Ground-state energy of a 3:1:1 mixture of parallel dipoles with Z = 3, 4 and 6 in 2 dimensions

Classical parallel dipoles of the species P, Q and R, with moments Z = 3, 4 and 6, fill a plane in the proportions 3:1:1. The pair energy is Z_i Z_j/r³. The dipoles are normal to the plane, and there is one per unit area on average. Bound E₀, the infimum of the energy per formula unit P₃QR over all periodic arrangements, with any cell.

Bounds are rounded outwards (lower ones down, upper ones up). Gaps and other differences come from the printed bounds.

Write 1/r³ = (2/√π) ∫ √τ exp(−τr²) dτ. Each Gaussian is nonnegative and so is its transform, so it contributes at least the larger of 0 and ½[(361/5)π/τ − 79], from the mean density and ΣZ² = 79. They cross at τ = (361/395)π. Integrating gives Onsager's smearing bound, E₀ ≥ (4π/3) × 79 × (361/395)^(3/2) ≥ 289.1.

A crystal with the energy ε per particle at density 1 has ερ^(3/2) at density ρ. Coexisting crystals at equal pressure then have the mean energy ⟨ε^(2/5)⟩^(5/2), so the table gives ε^(2/5). It has the pure crystals and the best compounds tried (overall or for this composition), whose free parameters are tuned within a range.
formula | structure type | if unmixed | change | value, at most
P | triangular | – | – | 4.374208
Q | triangular | – | – | 5.506180
R | triangular | – | – | 7.615937
PQR | three-sublattice | 5.832108 | −0.0031 | 5.828972
PQ₂ | centred honeycomb | 5.128856 | −0.00010 | 5.128752
P₂Q | centred honeycomb | 4.751532 | −0.00070 | 4.750831
P₂R | centred honeycomb | 5.454784 | −0.0073 | 5.447532
Q₂R | centred honeycomb | 6.209432 | −0.0021 | 6.207302
The lowest combination with the right composition is (1/2) Q + (1/2) P₂Q + P₂R, with E ≤ 314.925. Here P₂Q is p6mm with a = 1.771, Q at (0, 0), P at (1/3, 2/3). Here P₂R is p6mm with a = 1.897, R at (0, 0), P at (1/3, 2/3).

More generally, replace each pair energy by a smooth h_ij(r) that is no larger. If the matrix of Fourier transforms ĥ_ij(k) is positive semidefinite, the sum of h over all pairs and self-pairs is a sum of squares over k, so keeping k = 0 alone gives E₀ ≥ [Σ n_i n_j ĥ_ij(0)/5 − Σ n_i h_ii(0)]/2, where n = 3, 1, 1. A semidefinite program takes h_ij as a Gaussian-smoothed pair energy plus a polynomial in r² times a Gaussian, and interval arithmetic verifies it. Its dual is the relaxed optimum, a set of neighbour shells (uncertified, and counted only above 0.02 neighbours) that no crystal need have. The table has the nearest shell of the pairs with R. Gaps are relative to the size of the upper bound.
method | R around P | R around Q | R around R | lower bound | gap | seconds (per Gaussian width)
Gaussians | – | – | – | 289.1 | 8.2% | –
degree 3 | 2.28 at 1.16 | – | – | 313.02 | 0.60% | 0.5
degree 7 | 2.33 at 1.13 | 6.37 at 2.07 | 10.8 at 2.19 | 313.978 | 0.30% | 1.0
degree 15 | 2.29 at 1.13 | 2.49 at 1.97 | 4.75 at 2.02 | 314.054 | 0.28% | 2.7
degree 25 | 2.28 at 1.13 | 2.37 at 1.95 | 4.72 at 2.02 | 314.057 | 0.28% | 7.1
So 314.057 ≤ E₀ ≤ 314.925. For comparison, Q has 6 Q around Q at 1.10; P₂Q has 3 P around P at 1.02, 3 Q around P at 1.02 and 6 Q around Q at 1.77; P₂R has 3 P around P at 1.10, 3 R around P at 1.10 and 6 R around R at 1.90.

Do the species mix? For one species with Z = 1 at density 1, the same method proves an energy ε of at least 4.4463725 per particle. By scaling, a fully separated state, whatever its crystals, has E ≥ 5[Σ n (Z²ε)^(2/5)/5]^(5/2) ≥ 315.609, and the pure crystals above give E ≤ 315.610. The combination above is lower, so mixing saves between 0.684 and 1.553 per formula unit.